Four electrons on a sphere

Four electrons move on a continuous sphere of radius R = 0.5 bohr. In units of R and ħ²/mR², and with angular momenta l, H = Σ½lᵢ² + ΣV over six pairs, with V = 0.5/r along the chord r. E is the lowest level of symmetry ¹D°.

Bounds are rounded outwards (lower ones down, upper ones up); a tiny safety margin can shift even round values. Gaps come from the printed numbers.

Shells l = 0, 1, 2, 3, … have energies 0, 1, 3, 6, … This symmetry first occurs in the configuration sp³, and has 1, 1, 2, 3, 2, 1, 4, … multiplets at kinetic energies 3, 4, 6, 7, 8, 9, 10, … So r ≤ 2 gives E ≥ 3 + 6 × 0.25 = 4.5.

In Legendre polynomials 1/r = ΣPₖ and r = 4/3 − (4/5)P₁ − (4/21)P₂ − … By exchange symmetry and angular momentum J, that state and the first of some other symmetries have these numbers of pairs.
pair | J | ⟨1/r⟩ = ⟨P₀⟩ + ⟨P₁⟩ + … | ⟨r⟩ | ¹D° | ³D° | ³P° | ¹P°
sp, antisymmetric | 1 | 1 − 1/3 = 2/3 | 8/5 | 3/2 | 5/2 | 5/2 | 3/2
sp, symmetric | 1 | 1 + 1/3 = 4/3 | 16/15 | 3/2 | 1/2 | 1/2 | 3/2
p², antisymmetric | 1 | 1 + 0 − 1/5 = 4/5 | 48/35 | 3/2 | 3/2 | 3/2 | 3/2
p², symmetric | 0 | 1 + 0 + 2/5 = 7/5 | 44/35 | 0 | 0 | 2/3 | 2/3
p², symmetric | 2 | 1 + 0 + 1/25 = 26/25 | 232/175 | 3/2 | 3/2 | 5/6 | 5/6
For ¹D°, first order is 3 + 0.5 × (1.0000 + 2.0000 + 1.2000 + 1.5600), so E ≤ 5.881. Bazley's V ≥ Π(ΠV⁻¹Π)⁻¹Π, with Π projecting on this configuration, puts 1/⟨r⟩ for ⟨1/r⟩, giving 3 + 0.5 × (0.9375 + 1.4063 + 1.0938 + 1.1315) ≈ 5.285, but the untouched levels start at 4, so only that much is proved.

Projecting V + c on all products under a kinetic cut leaves the others above cut − 6c. For example 1/(V + 3.8) ≈ 0.235 − 0.0217P₁ − 0.0177P₂ − 0.0149P₃ − … Against Rayleigh–Ritz there, relative to the Coulomb shift 2.72:
cut | multiplets | c | lower | upper | gap | time
7 | 4 | 0.2 | 5.496 | 5.761 | 9.7% | 30 ms
11 | 14 | 0.8 | 5.593 | 5.743 | 5.5% | 70 ms
16 | 40 | 1.7 | 5.642 | 5.727 | 3.1% | 0.22 s
22 | 96 | 2.7 | 5.662 | 5.722 | 2.2% | 0.67 s
29 | 204 | 3.8 | 5.673 | 5.719 | 1.7% | 4.2 s
At the last cut c = 0 would give 5.635. Altogether 5.673 ≤ E ≤ 5.719. In the trial state's main configurations, the projected (and trial) state has weight 0.931 (0.916) in sp³, 0.052 (0.063) in s²pd, 0.013 (0.015) in p³d, 0.002 (0.002) in spd² and 0.001 (0.001) in p²df, and its pairs average P₁ ≈ −0.073 (−0.079), P₂ ≈ −0.056 (−0.059) and P₃ ≈ −0.002 (−0.003).

The same method encloses those other symmetries' lowest levels.
symmetry | first in | first order | lowest level | against E
³D° | sp³ | 3 + 0.5 × (1.6667 + 0.6667 + 1.2000 + 1.5600) ≈ 5.547 | [5.414, 5.451] | 0.222 to 0.305 below
³P° | sp³ | 3 + 0.5 × (1.6667 + 0.6667 + 1.2000 + 0.9333 + 0.8667) ≈ 5.667 | [5.513, 5.577] | 0.096 to 0.206 below
¹P° | sp³ | 3 + 0.5 × (1.0000 + 2.0000 + 1.2000 + 0.9333 + 0.8667) ≈ 6.000 | [5.784, 5.867] | 0.065 to 0.194 above